Local-energy lower bounds in the M = 0⁻ sector of charges −2, −1, +2 with masses 6, 1, 2 in a plane

Particles 1, 2 and 3 have charges −2, −1, +2 and masses 6, 1, 2, and move in a continuous plane, with 1/r potentials. With ħ = 1,
H = p₁²/12 + p₂²/2 + p₃²/4 − 4/r₁ − 2/r₂ + 2/r₁₂,
where r₁ and r₂ are measured from particle 3 and p₃ = −p₁ − p₂.
The M = 0⁻ sector has angular momentum 0 and odd parity under reflection. It has no s orbitals, so its continuum starts at E∞ = −16/3, the 2p energy of the pair (1, 3), whose reduced mass is 1.5. Bound the bottom E₁ of its spectrum from below without knowing any higher level, with gaps relative to |E∞|.

Bounds are rounded outwards (lower ones down, upper ones up). Gaps come from the printed numbers, as does the final percentage, which is rounded up.

Barta's inequality. Every function of the sector is A times a function of r₁, r₂, r₁₂, with A = x₁y₂ − y₁x₂. Take φ = N exp(−S) with N = A, which needn't be normalizable. Writing ψ = φf gives ⟨H⟩ = ∫ |φ|² Σᵢ|∇ᵢf|²/(2mᵢ) + ⟨Hφ/φ⟩, so E₁ is at least the infimum of the local energy Hφ/φ = V + Σᵢ(ΔᵢS − |∇ᵢS|² + 2∇ᵢS·∇ᵢN/N)/(2mᵢ), as the kinetic energy annihilates N. The poles of the potential V cancel if S's slope in each distance is exactly that pair's reduced mass times its attraction, divided by ½ (in a plane) plus the order of N's zero where that pair meets, here 1.5 × 4/1.5, (2/3) × 2/1.5 and −(6/7) × 2/1.5. That gives S₀ = 4r₁ + (8/9)r₂ − (8/7)r₁₂ and, with θᵢ the angle at particle i,
Hφ/φ = −1264/189 + (16/21) cos θ₁ + (64/63) cos θ₂ − (16/9) cos θ₃.
This is least on a straight line, since a stationary triangle would need all three cosines' coefficients to share a strict sign. With particle 1, 2 or 3 in the middle it is −1552/189, −1648/189 or −592/189, so E₁ ≥ −1648/189. Dropping the repulsion and p₃² gives −200/9, which is worse. From above, 111 Hylleraas terms reach only −5.3332599, so the bound is E₁ ≤ E∞ ≤ −5.3333333.

Cubic corrections. Take S = S₀ + P/(ℓ² + r₁² + r₂²) with ℓ = 1, where the cubic P leaves those slopes unchanged wherever two particles meet. Hφ/φ is concave in P, so the best P solves a convex problem. Its terms were dropped one at a time, always the one least missed on a sample of triangles. The table admits them in the reverse order, and gives the best bound so far:
term added | E₁ ≥ | gap/|E∞|
r₁₂² | −1648/189 | 0.63
r₁³ | −8.64 | 0.62
r₂(r₁² − r₁₂²) | −7.44 | 0.40
r₂³ | −6.92 | 0.30
r₁(r₂² − r₁₂²) | −6.86 | 0.29
[r₁r₂(r₁ + r₂ − r₁₂) + r₁₂(r₁² + r₂²)/2] | −6.78 | 0.27
r₁₂³ | −5.863 | 0.099
r₁² | −5.858 | 0.098
r₂² | −5.713 | 0.071
r₁₂(r₁² − r₂²) | −5.675 | 0.064
With all the terms, ℓ = 0.6 gives −5.747, ℓ = 3 gives −6.008 and ℓ = 6 gives −6.76.

Certificates. Clearing denominators turns Hφ/φ − E into a polynomial of degree 11, and its Bernstein coefficients are checked to be nonnegative on boxes of size and shape that cover all triangles, however large. With P's coefficients rounded, which can cost a little,
P = 0.83r₁₂² − r₁³ − 0.74r₂(r₁² − r₁₂²) proves E₁ ≥ −7.44;
P = 0.679r₁₂² − 1.75r₁³ − 1.16r₂³ − 1.17r₁₂³ − 1.46r₁(r₂² − r₁₂²) − 1.87r₂(r₁² − r₁₂²) + 2.01[r₁r₂(r₁ + r₂ − r₁₂) + r₁₂(r₁² + r₂²)/2] proves E₁ ≥ −5.873;
P = 1.889r₁² + 1.102r₂² + 0.3296r₁₂² − 2.098r₁³ − 0.9599r₂³ − 0.6832r₁₂³ − 0.9218r₁(r₂² − r₁₂²) − 1.371r₂(r₁² − r₁₂²) + 1.245[r₁r₂(r₁ + r₂ − r₁₂) + r₁₂(r₁² + r₂²)/2] proves E₁ ≥ −5.713. On a few triangles, the local energy of S₀ compares as follows with that for the last P, whose three parts use the unrounded slopes:
r₁, r₂, r₁₂ | Hφ/φ for S₀ | S's three slopes | V | terms linear in S | quadratic term | Hφ/φ
0.3, 0.6, 0.3 | −8.21 | 4.29, 1.06, −0.640 | −10.00 | 14.37 | −9.26 | −4.89
0.3, 1.5, 1.2 | −8.21 | 4.04, 0.267, 0.155 | −13.00 | 13.62 | −5.98 | −5.36
0.6, 0.3, 0.3 | −8.72 | 3.88, 1.10, −0.696 | −6.67 | 10.32 | −8.69 | −5.04
0.6, 0.9, 1.2 | −4.83 | 3.83, 1.04, −0.136 | −7.22 | 7.41 | −5.04 | −4.85
0.6, 3, 3 | −5.79 | 3.91, −0.102, 0.316 | −6.67 | 6.32 | −5.14 | −5.49
1.2, 1.5, 0.3 | −8.21 | 3.17, 0.574, −0.723 | 2.00 | −0.60 | −4.78 | −3.38
1.5, 0.6, 1.2 | −7.46 | 2.26, 1.18, −0.135 | −4.333 | 5.405 | −3.631 | −2.559
1.8, 2.4, 3 | −5.42 | 2.64, 0.540, 0.202 | −2.39 | 1.32 | −2.70 | −3.77

What holds the cubic bound down at ℓ = 1. The dual optimum (uncertified) is a distribution over the triangles where Hφ/φ is least. Each row merges nearby triangles and shows the heaviest:
weight | r₁, r₂, r₁₂
65% | 0.53, 1.90, 2.08
17% | infinitely large, as 1.00 : 0.98 : 0.02 (flat)
12% | ≈ 0, 1.64, 1.64 (flat)
4% | 0.483, 0.483, ≈ 0 (flat)
2% | 0.690, ≈ 0, 0.690 (flat)
< 1% | all others

Higher degrees. Take S = S₀ + P/(ℓ² + r₁² + r₂²)ⁿ, with P of degree 2n + 1 and ℓ from a coarse scan:
n | coefficients | ℓ | E₁ ≥ | gap/|E∞| | seconds
1 | 10 | 1 | −5.675 | 0.064 | 1
2 | 40 | 0.3 | −5.3333868 | 1.0e-5 | 10
At n = 2 the search stopped at its tolerance, 1e-5 of the energy.
So −5.3333868 ≤ E₁ ≤ −5.3333333. That doesn't decide whether particle 2 binds, but any binding is under 0.0011% of |E∞|.